Bounds on ground-state properties from bounds on energies

Example 1: ScCl(CH₃)⁺ with its Sc–Cl bond stretched to 2.50 Å (singlet), in the valence orbitals of 6-31G

ScCl(CH₃)⁺, bent to 120°, with its Sc–Cl bond stretched from 2.22 to 2.50 Å. Its nuclei are fixed at these points, in Å:
Sc 0 −0.622 0.476
Cl 0 0.404 −1.804
C 0 0.617 2.196
H4 1.034 0.836 2.501
H5 −0.517 1.563 1.978
H6 −0.517 0.11 3.024
We keep 16 electrons in 17 localized RHF/6-31G valence orbitals, freeze 30 core electrons and leave out everything beyond the span of the intrinsic atomic orbitals (built on a minimal ANO-RCC basis, with no 4p shell on Sc). Filled in Hartree–Fock: 1 = σ(Sc–Cl), 2 = σ(Sc–C), 3 = s(Cl), 4 = p(Cl), 5 = p′(Cl), 6 = σ(C–H4), 7 = σ(C–H5), 8 = σ(C–H6). Empty: 9 = sd(Sc), 10 = d(Sc), 11 = d′(Sc), 12 = d′′(Sc), 13 = σ*(Sc–Cl), 14 = σ*(Sc–C), 15 = σ*(C–H4), 16 = σ*(C–H5), 17 = σ*(C–H6).

H is the Hamiltonian in these orbitals, defined by its integrals rounded to doubles, and E₀ is its lowest singlet energy, in this finite basis and not the continuum. Energies are in millihartree, measured from the Hartree–Fock energy, rounded to −1258.58385 hartree. Hartree–Fock means the solution that our iterations reach, which need not be the lowest. Bounds are proved, rounding errors included, and other numbers are only computed. The bounds are rounded outwards, and the windows between them come from the printed numbers. A solve can stop short of its optimum, usually by under 0.1 millihartree, so two solves of the same program can differ slightly.

A lower bound L comes from a semidefinite program that writes H − L as a sum of squares, plus terms that vanish at this electron number and spin. The P, Q and G conditions supply the squares O†O in which O is a sum of terms a_p a_q (P), of terms a†_p a†_q (Q), or of terms a†_p a_q and a constant (G). The T2′ condition supplies (C + u)†(C + u) + (C + v)(C + v)†, whose three-body parts cancel. Here C is a sum of cubic terms a†_p a_q a_r, and u and v are sums of single annihilators. We use the doublet part of T2′, in which C has spin ½ and is a sum of terms E_pq a_r, where E_pq = a†_p↑ a_q↑ + a†_p↓ a_q↓. The dual program minimizes the energy over one- and two-electron density matrices that give the vanishing terms a zero mean and no allowed square a negative one. No real state need have these relaxed density matrices.

An upper bound comes from a trial state, for which we try two or more choices of orbitals and starting point, suggested by a rough solve with T2′, and keep the most promising. Apart from the bound, we compute the state's second-order perturbation correction, from a random sample of its terms if there are too many to sum. After the rough solve, each solve starts near the trial state's density matrices or from an earlier solution, so a relaxed value that hardly affects the lower bound can stay too close to the trial state's.

A selected-CI trial state of about 1 million determinants in localized orbitals gives E₀ ≤ −98.00, and second-order perturbation theory would lower its energy by 0.02. P, Q and G give E₀ ≥ −127.30, so the window between the bounds is 29.30 wide. Adding T2′ gives E₀ ≥ −98.82, a window of 0.82.

To bound the mean of an observable A, let E(λ) be the lowest singlet energy of H + λ(A − m), where m is the trial state's mean, rounded. Every lowest singlet of H has E(λ) ≤ E₀ + λ(⟨A⟩ − m), and E₀ ≤ U = −98.00. So a lower bound L on E(λ) gives ⟨A⟩ ≥ m − (U − L)/λ if λ > 0, and ⟨A⟩ ≤ m + (U − L)/|λ| if λ < 0.

If the window is W at λ = 0 and L falls by χλ²/2, the best |λ| is √(2W/χ), which bounds ⟨A⟩ to within √(2Wχ). We estimate χ as 2σ²/Δ, where σ² is the squared norm of (A − m)ψ and Δ is its mean excitation energy, both within the determinants of the trial state ψ. Each solve also gives the relaxed mean of A, and so that of H itself, which is L − λ(relaxed mean of A − m). At the best λ this equals U. So we raise |λ| if it lies below U, and lower |λ| if it lies above. For each sign we stop when it is near U, when the relaxed mean of A is nearly at the end of its range, or after four tries.

Observable 1 is the ionic weight, the sum of n↑n↓ over the orbitals (σ(Sc–Cl) ± σ*(Sc–Cl))/√2, which lie mostly at the bond's two ends. Its mean is 0.500 in Hartree–Fock and m = 0.463 in the trial state. The relaxed density matrices give 0.462 with P, Q and G, and 0.463 with T2′. Here σ² = 0.25 and Δ = 1300, so χ ≈ 3.8×10⁻⁴.

With P, Q and G, W ≈ 29, so we start at |λ| = 390 and expect ±0.15.
λ | relaxed mean of A | E(λ) ≥ | ⟨A⟩ | relaxed mean of H − U
390 | 0.264 | −167.19 | ≥ m − 69.19/390 ≥ 0.285 | 8
340 | 0.289 | −157.86 | ≥ m − 59.86/340 ≥ 0.286 | −1
−390 | 1.929 | −308.31 | ≤ m + 210.31/390 ≤ 1.003 | 361
−93 | 0.527 | −130.28 | ≤ m + 32.28/93 ≤ 0.811 | −26
−180 | 0.594 | −138.59 | ≤ m + 40.59/180 ≤ 0.689 | −17
−220 | 0.639 | −144.69 | ≤ m + 46.69/220 ≤ 0.676 | −8
So 0.286 ≤ ⟨A⟩ ≤ 0.676.

With T2′, W ≈ 0.82, so we start at |λ| = 66 and expect ±0.025.
λ | relaxed mean of A | E(λ) ≥ | ⟨A⟩ | relaxed mean of H − U
66 | 0.431 | −99.88 | ≥ m − 1.88/66 ≥ 0.434 | 0.23
58 | 0.435 | −99.64 | ≥ m − 1.64/58 ≥ 0.434 | −0.02
−66 | 0.498 | −99.96 | ≤ m + 1.96/66 ≤ 0.493 | 0.35
−55 | 0.492 | −99.61 | ≤ m + 1.61/55 ≤ 0.493 | −0.02
So 0.434 ≤ ⟨A⟩ ≤ 0.493.

Observable 2 is the dipole moment along z, about the origin, in atomic units, with the nuclei and any core included. Its mean is 2.646 in Hartree–Fock and m = 2.555 in the trial state. The relaxed density matrices give 2.478 with P, Q and G, and 2.553 with T2′. Here σ² = 11 and Δ = 360, so χ ≈ 0.061.

With P, Q and G, W ≈ 29, so we start at |λ| = 31 and expect ±1.9.
λ | relaxed mean of A | E(λ) ≥ | ⟨A⟩ | relaxed mean of H − U
31 | 0.072 | −166.87 | ≥ m − 68.87/31 ≥ 0.333 | 8
27 | 0.364 | −157.47 | ≥ m − 59.47/27 ≥ 0.352 | 0
−31 | 4.315 | −155.44 | ≤ m + 57.44/31 ≤ 4.408 | −3
So 0.352 ≤ ⟨A⟩ ≤ 4.408.

With T2′, W ≈ 0.82, so we start at |λ| = 5.2 and expect ±0.32.
λ | relaxed mean of A | E(λ) ≥ | ⟨A⟩ | relaxed mean of H − U
5.2 | 2.144 | −99.88 | ≥ m − 1.88/5.2 ≥ 2.193 | 0.26
4.5 | 2.195 | −99.61 | ≥ m − 1.61/4.5 ≥ 2.197 | 0.01
−5.2 | 2.932 | −99.81 | ≤ m + 1.81/5.2 ≤ 2.904 | 0.15
So 2.197 ≤ ⟨A⟩ ≤ 2.904.

Observable 3 is the net charge of C, from intrinsic atomic orbitals (built on a minimal ANO-RCC basis, with no 4p shell on Sc), with any outer orbital counted on its own atom. Its mean is −0.762 in Hartree–Fock and m = −0.687 in the trial state. The relaxed density matrices give −0.672 with P, Q and G, and −0.686 with T2′. Here σ² = 1.3 and Δ = 1000, so χ ≈ 0.0026.

With P, Q and G, W ≈ 29, so we start at |λ| = 150 and expect ±0.39.
λ | relaxed mean of A | E(λ) ≥ | ⟨A⟩ | relaxed mean of H − U
150 | −1.084 | −156.14 | ≥ m − 58.14/150 ≥ −1.075 | 1
−150 | −0.252 | −161.09 | ≤ m + 63.09/150 ≤ −0.266 | 2
So −1.075 ≤ ⟨A⟩ ≤ −0.266.

With T2′, W ≈ 0.82, so we start at |λ| = 25 and expect ±0.065.
λ | relaxed mean of A | E(λ) ≥ | ⟨A⟩ | relaxed mean of H − U
25 | −0.758 | −99.69 | ≥ m − 1.69/25 ≥ −0.755 | 0.08
−25 | −0.614 | −99.74 | ≤ m + 1.74/25 ≤ −0.617 | 0.08
So −0.755 ≤ ⟨A⟩ ≤ −0.617.

Observable 4 is the occupation of σ(C–H6). Its mean is 2.000 in Hartree–Fock and m = 1.974 in the trial state. The relaxed density matrices give 1.966 with P, Q and G, and 1.973 with T2′. Here σ² = 0.042 and Δ = 1600, so χ ≈ 5.3×10⁻⁵.

With P, Q and G, W ≈ 29, so we start at |λ| = 1000 and expect ±0.055.
λ | relaxed mean of A | E(λ) ≥ | ⟨A⟩ | relaxed mean of H − U
1000 | 0.134 | −1006.26 | ≥ m − 908.26/1000 ≥ 1.065 | 932
150 | 1.941 | −129.89 | ≥ m − 31.89/150 ≥ 1.761 | −27
330 | 1.382 | −160.49 | ≥ m − 62.49/330 ≥ 1.784 | 133
240 | 1.876 | −135.06 | ≥ m − 37.06/240 ≥ 1.819 | −14
−1000 | 1.990 | −135.62 | ≤ m + 37.62/1000 ≤ 2.012 | −22
−2100 | 1.995 | −156.87 | ≤ m + 58.87/2100 ≤ 2.003 | −15
−3000 | 1.9972 | −177.06 | ≤ m + 79.06/3000 ≤ 2.001 | −9
−3700 | 1.9979 | −193.58 | ≤ m + 95.58/3700 ≤ 2.000 | −7
So 1.819 ≤ ⟨A⟩ ≤ 2.000. The upper end is no news, as A ≤ 2 in any state.

With T2′, W ≈ 0.82, so we start at |λ| = 180 and expect ±0.0093.
λ | relaxed mean of A | E(λ) ≥ | ⟨A⟩ | relaxed mean of H − U
180 | 1.9529 | −100.38 | ≥ m − 2.38/180 ≥ 1.960 | 1.42
100 | 1.9653 | −99.26 | ≥ m − 1.26/100 ≥ 1.961 | −0.39
130 | 1.9618 | −99.57 | ≥ m − 1.57/130 ≥ 1.961 | 0.02
−180 | 1.9817 | −99.54 | ≤ m + 1.54/180 ≤ 1.983 | −0.15
So 1.961 ≤ ⟨A⟩ ≤ 1.983.

Observable 5 is the probability n↑n↓ that σ(Sc–C) holds two electrons. Its mean is 1.000 in Hartree–Fock and m = 0.959 in the trial state. The relaxed density matrices give 0.937 with P, Q and G, and 0.957 with T2′. Here σ² = 0.039 and Δ = 820, so χ ≈ 9.5×10⁻⁵.

With P, Q and G, W ≈ 29, so we start at |λ| = 780 and expect ±0.074.
λ | relaxed mean of A | E(λ) ≥ | ⟨A⟩ | relaxed mean of H − U
780 | 0.013 | −752.52 | ≥ m − 654.52/780 ≥ 0.119 | 83
370 | 0.030 | −367.45 | ≥ m − 269.45/370 ≥ 0.230 | 74
180 | 0.066 | −193.28 | ≥ m − 95.28/180 ≥ 0.429 | 65
94 | 0.756 | −133.63 | ≥ m − 35.63/94 ≥ 0.579 | −17
−780 | 0.987 | −140.35 | ≤ m + 42.35/780 ≤ 1.014 | −21
−1500 | 0.992 | −162.59 | ≤ m + 64.59/1500 ≤ 1.003 | −15
−2200 | 0.995 | −186.73 | ≤ m + 88.73/2200 ≤ 1.000 | −10
−2800 | 0.996 | −208.55 | ≤ m + 110.55/2800 ≤ 0.999 | −7
So 0.579 ≤ ⟨A⟩ ≤ 0.999.

With T2′, W ≈ 0.82, so we start at |λ| = 130 and expect ±0.012.
λ | relaxed mean of A | E(λ) ≥ | ⟨A⟩ | relaxed mean of H − U
130 | 0.1384 | −118.50 | ≥ m − 20.50/130 ≥ 0.801 | 86.18
13 | 0.955 | −98.86 | ≥ m − 0.86/13 ≥ 0.892 | −0.81
37 | 0.949 | −99.04 | ≥ m − 1.04/37 ≥ 0.930 | −0.67
52 | 0.942 | −99.23 | ≥ m − 1.23/52 ≥ 0.935 | −0.35
−130 | 0.9719 | −99.71 | ≤ m + 1.71/130 ≤ 0.973 | −0.03
So 0.935 ≤ ⟨A⟩ ≤ 0.973.

Observable 6 is the bond order, half the occupation of σ(C–H6) minus half that of σ*(C–H6). Its mean is 1.000 in Hartree–Fock and m = 0.976 in the trial state. The relaxed density matrices give 0.968 with P, Q and G, and 0.976 with T2′. Here σ² = 0.038 and Δ = 1700, so χ ≈ 4.5×10⁻⁵.

With P, Q and G, W ≈ 29, so we start at |λ| = 1100 and expect ±0.051.
λ | relaxed mean of A | E(λ) ≥ | ⟨A⟩ | relaxed mean of H − U
1100 | −0.734 | −744.08 | ≥ m − 646.08/1100 ≥ 0.388 | 1235
140 | 0.958 | −129.02 | ≥ m − 31.02/140 ≥ 0.754 | −28
380 | 0.906 | −138.19 | ≥ m − 40.19/380 ≥ 0.870 | −14
470 | 0.853 | −146.59 | ≥ m − 48.59/470 ≥ 0.872 | 9
−1100 | 0.991 | −135.09 | ≤ m + 37.09/1100 ≤ 1.010 | −21
−2200 | 0.995 | −154.29 | ≤ m + 56.29/2200 ≤ 1.002 | −14
−3100 | 0.9970 | −172.56 | ≤ m + 74.56/3100 ≤ 1.001 | −9
−3800 | 0.9977 | −187.54 | ≤ m + 89.54/3800 ≤ 1.000 | −7
So 0.872 ≤ ⟨A⟩ ≤ 1.000. The upper end is no news, as A ≤ 1 in any state.

With T2′, W ≈ 0.82, so we start at |λ| = 190 and expect ±0.0086.
λ | relaxed mean of A | E(λ) ≥ | ⟨A⟩ | relaxed mean of H − U
190 | 0.9614 | −100.08 | ≥ m − 2.08/190 ≥ 0.965 | 0.69
140 | 0.9663 | −99.48 | ≥ m − 1.48/140 ≥ 0.965 | −0.12
−190 | 0.9828 | −99.49 | ≤ m + 1.49/190 ≤ 0.984 | −0.20
−220 | 0.9836 | −99.70 | ≤ m + 1.70/220 ≤ 0.984 | −0.03
So 0.965 ≤ ⟨A⟩ ≤ 0.984.

Example 2: hydrogen sulfide, in cc-pVDZ

The definitions and methods carry over from above, with every symbol now referring to this example.

Hydrogen sulfide (H₂S, SMILES S). Its nuclei are fixed at these points, in Å:
S 0 0 0.102
H2 0 −0.957 −0.817
H3 0 0.957 −0.817
We keep 8 electrons in 23 localized RHF/cc-pVDZ orbitals, and freeze 10 core electrons. Filled in Hartree–Fock: 1 = sp(S), 2 = px(S), 3 = σ(S–H2), 4 = σ(S–H3). Empty: 5 = σ*(S–H2), 6 = σ*(S–H3). Outer (empty, and beyond the valence shells): 7–15 = s, px, py, pz, dxy, dyz, dz², dxz, dx²−y² on S; 16–19 = s, px, py, pz on H2; 20–23 = s, px, py, pz on H3.

Energies are in millihartree, measured from the Hartree–Fock energy, rounded to −398.69439 hartree.

A selected-CI trial state of about 1.8 million determinants in natural orbitals gives E₀ ≤ −170.72, and second-order perturbation theory would lower its energy by less than 0.01. P, Q and G give E₀ ≥ −209.67, so the window between the bounds is 38.95 wide. Adding T2′ gives E₀ ≥ −171.71, a window of 0.99.

Every lowest singlet of H has E(λ) ≤ E₀ + λ(⟨A⟩ − m), and E₀ ≤ U = −170.72.

Observable 1 is the product S·S′ of the spins in the orbitals (σ(S–H2) ± σ*(S–H2))/√2, which lie mostly at the bond's two ends. Its mean is −0.375 in Hartree–Fock and m = −0.425 in the trial state. The relaxed density matrices give −0.440 with P, Q and G, and −0.425 with T2′. Here σ² = 0.14 and Δ = 1500, so χ ≈ 1.9×10⁻⁴.

With P, Q and G, W ≈ 39, so we start at |λ| = 640 and expect ±0.12.
λ | relaxed mean of A | E(λ) ≥ | ⟨A⟩ | relaxed mean of H − U
640 | −0.558 | −261.21 | ≥ m − 90.49/640 ≥ −0.567 | −5
−640 | −0.239 | −265.80 | ≤ m + 95.08/640 ≤ −0.276 | 24
−490 | −0.292 | −242.21 | ≤ m + 71.49/490 ≤ −0.279 | −6
So −0.567 ≤ ⟨A⟩ ≤ −0.279.

With T2′, W ≈ 0.99, so we start at |λ| = 100 and expect ±0.019.
λ | relaxed mean of A | E(λ) ≥ | ⟨A⟩ | relaxed mean of H − U
100 | −0.4458 | −172.74 | ≥ m − 2.02/100 ≥ −0.446 | 0.06
−100 | −0.4026 | −172.83 | ≤ m + 2.11/100 ≤ −0.403 | 0.13
So −0.446 ≤ ⟨A⟩ ≤ −0.403.

Observable 2 is the kinetic energy of the electrons that aren't frozen, in hartree. Its mean is 13.400 in Hartree–Fock and m = 13.584 in the trial state. The relaxed density matrices give 13.638 with P, Q and G, and 13.587 with T2′. Here σ² = 22 and Δ = 1400, so χ ≈ 0.031.

With P, Q and G, W ≈ 39, so we start at |λ| = 50 and expect ±1.6.
λ | relaxed mean of A | E(λ) ≥ | ⟨A⟩ | relaxed mean of H − U
50 | 11.992 | −249.07 | ≥ m − 78.35/50 ≥ 12.017 | 1
−50 | 15.517 | −258.37 | ≤ m + 87.65/50 ≤ 15.337 | 9
So 12.017 ≤ ⟨A⟩ ≤ 15.337.

With T2′, W ≈ 0.99, so we start at |λ| = 8.0 and expect ±0.25.
λ | relaxed mean of A | E(λ) ≥ | ⟨A⟩ | relaxed mean of H − U
8.0 | 13.307 | −172.81 | ≥ m − 2.09/8.0 ≥ 13.322 | 0.13
−8.0 | 13.872 | −172.87 | ≤ m + 2.15/8.0 ≤ 13.853 | 0.15
So 13.322 ≤ ⟨A⟩ ≤ 13.853.

Observable 3 is the number of electrons in the outer orbitals. Its mean is 0.000 in Hartree–Fock and m = 0.105 in the trial state. The relaxed density matrices give 0.137 with P, Q and G, and 0.107 with T2′. Here σ² = 0.18 and Δ = 2300, so χ ≈ 1.6×10⁻⁴.

With P, Q and G, W ≈ 39, so we start at |λ| = 700 and expect ±0.11.
λ | relaxed mean of A | E(λ) ≥ | ⟨A⟩ | relaxed mean of H − U
700 | 0.055 | −222.59 | ≥ m − 51.87/700 ≥ 0.030 | −17
960 | 0.043 | −237.17 | ≥ m − 66.45/960 ≥ 0.035 | −7
−700 | 2.707 | −660.14 | ≤ m + 489.42/700 ≤ 0.805 | 1332
−99 | 0.165 | −214.16 | ≤ m + 43.44/99 ≤ 0.544 | −38
−250 | 0.230 | −227.65 | ≤ m + 56.93/250 ≤ 0.333 | −26
−320 | 0.280 | −237.95 | ≤ m + 67.23/320 ≤ 0.316 | −11
So 0.035 ≤ ⟨A⟩ ≤ 0.316.

With T2′, W ≈ 0.99, so we start at |λ| = 110 and expect ±0.018.
λ | relaxed mean of A | E(λ) ≥ | ⟨A⟩ | relaxed mean of H − U
110 | 0.0896 | −172.51 | ≥ m − 1.79/110 ≥ 0.088 | −0.10
−110 | 0.1299 | −173.10 | ≤ m + 2.38/110 ≤ 0.127 | 0.36
−93 | 0.126 | −172.71 | ≤ m + 1.99/93 ≤ 0.127 | −0.04
So 0.088 ≤ ⟨A⟩ ≤ 0.127.

Observable 4 is the net charge of H3, from intrinsic atomic orbitals (built on a minimal ANO-RCC basis), with any outer orbital counted on its own atom. Its mean is 0.078 in Hartree–Fock and m = 0.073 in the trial state. The relaxed density matrices give 0.072 with P, Q and G, and 0.073 with T2′. Here σ² = 0.41 and Δ = 810, so χ ≈ 0.0010.

With P, Q and G, W ≈ 39, so we start at |λ| = 280 and expect ±0.28.
λ | relaxed mean of A | E(λ) ≥ | ⟨A⟩ | relaxed mean of H − U
280 | −0.302 | −261.68 | ≥ m − 90.96/280 ≥ −0.252 | 14
240 | −0.248 | −247.77 | ≥ m − 77.05/240 ≥ −0.249 | 0
−280 | 0.390 | −255.70 | ≤ m + 84.98/280 ≤ 0.377 | 4
So −0.249 ≤ ⟨A⟩ ≤ 0.377.

With T2′, W ≈ 0.99, so we start at |λ| = 44 and expect ±0.044.
λ | relaxed mean of A | E(λ) ≥ | ⟨A⟩ | relaxed mean of H − U
44 | 0.016 | −172.96 | ≥ m − 2.24/44 ≥ 0.022 | 0.27
39 | 0.022 | −172.69 | ≥ m − 1.97/39 ≥ 0.022 | 0.02
−44 | 0.128 | −172.93 | ≤ m + 2.21/44 ≤ 0.124 | 0.21
So 0.022 ≤ ⟨A⟩ ≤ 0.124.

Observable 5 is the occupation of σ(S–H2). Its mean is 2.000 in Hartree–Fock and m = 1.958 in the trial state. The relaxed density matrices give 1.951 with P, Q and G, and 1.957 with T2′. Here σ² = 0.065 and Δ = 2100, so χ ≈ 6.2×10⁻⁵.

With P, Q and G, W ≈ 39, so we start at |λ| = 1100 and expect ±0.070.
λ | relaxed mean of A | E(λ) ≥ | ⟨A⟩ | relaxed mean of H − U
1100 | 0.080 | −1234.13 | ≥ m − 1063.41/1100 ≥ 0.991 | 1002
180 | 1.922 | −213.15 | ≥ m − 42.43/180 ≥ 1.722 | −36
400 | 1.765 | −233.11 | ≥ m − 62.39/400 ≥ 1.802 | 15
340 | 1.843 | −224.14 | ≥ m − 53.42/340 ≥ 1.800 | −14
−1100 | 1.985 | −227.25 | ≤ m + 56.53/1100 ≤ 2.010 | −27
−2100 | 1.991 | −257.72 | ≤ m + 87.00/2100 ≤ 2.000 | −18
−2900 | 1.994 | −285.39 | ≤ m + 114.67/2900 ≤ 1.998 | −10
−3500 | 1.995 | −307.18 | ≤ m + 136.46/3500 ≤ 1.997 | −7
So 1.802 ≤ ⟨A⟩ ≤ 1.997.

With T2′, W ≈ 0.99, so we start at |λ| = 180 and expect ±0.011.
λ | relaxed mean of A | E(λ) ≥ | ⟨A⟩ | relaxed mean of H − U
180 | 1.9363 | −173.46 | ≥ m − 2.74/180 ≥ 1.942 | 1.17
120 | 1.9454 | −172.44 | ≥ m − 1.72/120 ≥ 1.943 | −0.21
130 | 1.9441 | −172.57 | ≥ m − 1.85/130 ≥ 1.943 | −0.04
−180 | 1.9683 | −172.68 | ≤ m + 1.96/180 ≤ 1.969 | −0.11
So 1.943 ≤ ⟨A⟩ ≤ 1.969.

Example 3: trans-diazene with its N2–N3 bond stretched to 1.40 Å, in 6-31+G

The definitions and methods carry over from above, with every symbol now referring to this example.

trans-diazene (H₂N₂, SMILES [H]/N=N/[H], with its heavy atoms numbered from the left), with its N2–N3 bond stretched from 1.23 to 1.40 Å. Its nuclei are fixed at these points, in Å:
H1 −0.611 −1.293 0
N2 0.213 −0.667 0
N3 −0.213 0.667 0
H4 0.611 1.293 0
We keep 12 electrons in 28 localized RHF/6-31+G orbitals, and freeze 4 core electrons. Filled in Hartree–Fock: 1 = σ(H1–N2), 2 = sp(N2), 3 = σ(N2–N3), 4 = πz(N2–N3), 5 = sp(N3), 6 = σ(N3–H4). Empty: 7 = σ*(H1–N2), 8 = σ*(N2–N3), 9 = πz*(N2–N3), 10 = σ*(N3–H4). Outer (empty, and beyond the valence shells): 11 = s on H1; 12–19 = s, s′, px, py, pz, px′, py′, pz′ on N2; 20–27 = s, s′, px, py, pz, px′, py′, pz′ on N3; 28 = s on H4.

Energies are in millihartree, measured from the Hartree–Fock energy, rounded to −109.90067 hartree.

A selected-CI trial state of about 500,000 determinants in natural orbitals gives E₀ ≤ −277.41, and second-order perturbation theory would lower its energy by 1.0. P, Q and G give E₀ ≥ −344.75, so the window between the bounds is 67.34 wide. Adding T2′ gives E₀ ≥ −280.76, a window of 3.35.

Every lowest singlet of H has E(λ) ≤ E₀ + λ(⟨A⟩ − m), and E₀ ≤ U = −277.41.

Observable 1 is the bond order, half the occupation of σ(H1–N2) minus half that of σ*(H1–N2). Its mean is 1.000 in Hartree–Fock and m = 0.971 in the trial state. The relaxed density matrices give 0.958 with P, Q and G, and 0.970 with T2′. Here σ² = 0.030 and Δ = 2200, so χ ≈ 2.7×10⁻⁵.

With P, Q and G, W ≈ 67, so we start at |λ| = 2200 and expect ±0.060.
λ | relaxed mean of A | E(λ) ≥ | ⟨A⟩ | relaxed mean of H − U
2200 | −0.904 | −3011.39 | ≥ m − 2733.98/2200 ≥ −0.272 | 1391
400 | 0.871 | −361.51 | ≥ m − 84.10/400 ≥ 0.760 | −44
620 | 0.386 | −420.00 | ≥ m − 142.59/620 ≥ 0.741 | 220
480 | 0.797 | −372.15 | ≥ m − 94.74/480 ≥ 0.773 | −11
−2200 | 0.993 | −372.19 | ≤ m + 94.78/2200 ≤ 1.015 | −46
−4300 | 0.996 | −422.46 | ≤ m + 145.05/4300 ≤ 1.005 | −38
−6500 | 0.998 | −480.29 | ≤ m + 202.88/6500 ≤ 1.003 | −27
−8700 | 0.9986 | −540.34 | ≤ m + 262.93/8700 ≤ 1.002 | −23
So 0.773 ≤ ⟨A⟩ ≤ 1.002. The upper end is no news, as A ≤ 1 in any state.

With T2′, W ≈ 3.4, so we start at |λ| = 500 and expect ±0.014.
λ | relaxed mean of A | E(λ) ≥ | ⟨A⟩ | relaxed mean of H − U
500 | 0.8250 | −299.48 | ≥ m − 22.07/500 ≥ 0.926 | 50.9
110 | 0.962 | −281.27 | ≥ m − 3.86/110 ≥ 0.935 | −2.9
210 | 0.952 | −282.60 | ≥ m − 5.19/210 ≥ 0.946 | −1.2
250 | 0.947 | −283.46 | ≥ m − 6.05/250 ≥ 0.946 | 0.0
−500 | 0.9841 | −284.38 | ≤ m + 6.97/500 ≤ 0.985 | −0.4
So 0.946 ≤ ⟨A⟩ ≤ 0.985.

Observable 2 is the kinetic energy of the electrons that aren't frozen, in hartree. Its mean is 20.807 in Hartree–Fock and m = 21.248 in the trial state. The relaxed density matrices give 21.319 with P, Q and G, and 21.260 with T2′. Here σ² = 25 and Δ = 1800, so χ ≈ 0.028.

With P, Q and G, W ≈ 67, so we start at |λ| = 69 and expect ±1.9.
λ | relaxed mean of A | E(λ) ≥ | ⟨A⟩ | relaxed mean of H − U
69 | 19.241 | −413.06 | ≥ m − 135.65/69 ≥ 19.282 | 3
−69 | 23.661 | −428.92 | ≤ m + 151.51/69 ≤ 23.444 | 15
So 19.282 ≤ ⟨A⟩ ≤ 23.444.

With T2′, W ≈ 3.4, so we start at |λ| = 16 and expect ±0.44.
λ | relaxed mean of A | E(λ) ≥ | ⟨A⟩ | relaxed mean of H − U
16 | 20.752 | −284.65 | ≥ m − 7.24/16 ≥ 20.795 | 0.7
−16 | 21.782 | −285.11 | ≤ m + 7.70/16 ≤ 21.730 | 0.8
So 20.795 ≤ ⟨A⟩ ≤ 21.730.

Observable 3 is the product S·S′ of the spins in the orbitals (σ(N2–N3) ± σ*(N2–N3))/√2, which lie mostly at the bond's two ends. Its mean is −0.375 in Hartree–Fock and m = −0.420 in the trial state. The relaxed density matrices give −0.434 with P, Q and G, and −0.420 with T2′. Here σ² = 0.14 and Δ = 2000, so χ ≈ 1.4×10⁻⁴.

With P, Q and G, W ≈ 67, so we start at |λ| = 980 and expect ±0.14.
λ | relaxed mean of A | E(λ) ≥ | ⟨A⟩ | relaxed mean of H − U
980 | −0.570 | −436.28 | ≥ m − 158.87/980 ≥ −0.583 | −12
−980 | −0.109 | −463.84 | ≤ m + 186.43/980 ≤ −0.229 | 118
−560 | −0.290 | −381.36 | ≤ m + 103.95/560 ≤ −0.234 | −31
−690 | −0.259 | −400.27 | ≤ m + 122.86/690 ≤ −0.241 | −12
So −0.583 ≤ ⟨A⟩ ≤ −0.241.

With T2′, W ≈ 3.4, so we start at |λ| = 220 and expect ±0.031.
λ | relaxed mean of A | E(λ) ≥ | ⟨A⟩ | relaxed mean of H − U
220 | −0.455 | −284.75 | ≥ m − 7.34/220 ≥ −0.454 | 0.4
−220 | −0.382 | −284.85 | ≤ m + 7.44/220 ≤ −0.386 | 0.9
−190 | −0.387 | −283.79 | ≤ m + 6.38/190 ≤ −0.386 | −0.1
So −0.454 ≤ ⟨A⟩ ≤ −0.386.

Observable 4 is the net charge of H4, from intrinsic atomic orbitals (built on a minimal ANO-RCC basis), with any outer orbital counted on its own atom. Its mean is 0.260 in Hartree–Fock and m = 0.236 in the trial state. The relaxed density matrices give 0.227 with P, Q and G, and 0.235 with T2′. Here σ² = 0.19 and Δ = 1100, so χ ≈ 3.5×10⁻⁴.

With P, Q and G, W ≈ 67, so we start at |λ| = 620 and expect ±0.22.
λ | relaxed mean of A | E(λ) ≥ | ⟨A⟩ | relaxed mean of H − U
620 | −0.504 | −564.42 | ≥ m − 287.01/620 ≥ −0.227 | 172
310 | −0.108 | −397.99 | ≥ m − 120.58/310 ≥ −0.153 | −14
360 | −0.165 | −416.68 | ≥ m − 139.27/360 ≥ −0.151 | 5
−620 | 0.669 | −493.24 | ≤ m + 215.83/620 ≤ 0.585 | 53
−450 | 0.581 | −426.81 | ≤ m + 149.40/450 ≤ 0.568 | 6
So −0.151 ≤ ⟨A⟩ ≤ 0.568.

With T2′, W ≈ 3.4, so we start at |λ| = 140 and expect ±0.049.
λ | relaxed mean of A | E(λ) ≥ | ⟨A⟩ | relaxed mean of H − U
140 | 0.094 | −290.65 | ≥ m − 13.24/140 ≥ 0.141 | 6.6
77 | 0.159 | −283.74 | ≥ m − 6.33/77 ≥ 0.153 | −0.4
−140 | 0.363 | −289.77 | ≤ m + 12.36/140 ≤ 0.325 | 5.4
−83 | 0.313 | −283.94 | ≤ m + 6.53/83 ≤ 0.315 | −0.1
So 0.153 ≤ ⟨A⟩ ≤ 0.315.

Observable 5 is the probability n↑n↓ that πz(N2–N3) holds two electrons. Its mean is 1.000 in Hartree–Fock and m = 0.902 in the trial state. The relaxed density matrices give 0.895 with P, Q and G, and 0.900 with T2′. Here σ² = 0.088 and Δ = 1300, so χ ≈ 1.4×10⁻⁴.

With P, Q and G, W ≈ 67, so we start at |λ| = 980 and expect ±0.14.
λ | relaxed mean of A | E(λ) ≥ | ⟨A⟩ | relaxed mean of H − U
980 | 0.003 | −990.89 | ≥ m − 713.48/980 ≥ 0.173 | 168
490 | 0.015 | −552.45 | ≥ m − 275.04/490 ≥ 0.340 | 160
250 | 0.577 | −371.48 | ≥ m − 94.07/250 ≥ 0.525 | −13
−980 | 0.975 | −395.71 | ≤ m + 118.30/980 ≤ 1.023 | −47
−1900 | 0.985 | −468.07 | ≤ m + 190.66/1900 ≤ 1.003 | −33
−2800 | 0.989 | −544.82 | ≤ m + 267.41/2800 ≤ 0.998 | −24
−3500 | 0.991 | −606.68 | ≤ m + 329.27/3500 ≤ 0.997 | −18
So 0.525 ≤ ⟨A⟩ ≤ 0.997.

With T2′, W ≈ 3.4, so we start at |λ| = 220 and expect ±0.031.
λ | relaxed mean of A | E(λ) ≥ | ⟨A⟩ | relaxed mean of H − U
220 | 0.779 | −290.98 | ≥ m − 13.57/220 ≥ 0.840 | 13.5
91 | 0.871 | −282.15 | ≥ m − 4.74/91 ≥ 0.849 | −1.9
120 | 0.858 | −283.24 | ≥ m − 5.83/120 ≥ 0.853 | −0.6
−220 | 0.935 | −284.61 | ≤ m + 7.20/220 ≤ 0.935 | 0.1
So 0.853 ≤ ⟨A⟩ ≤ 0.935.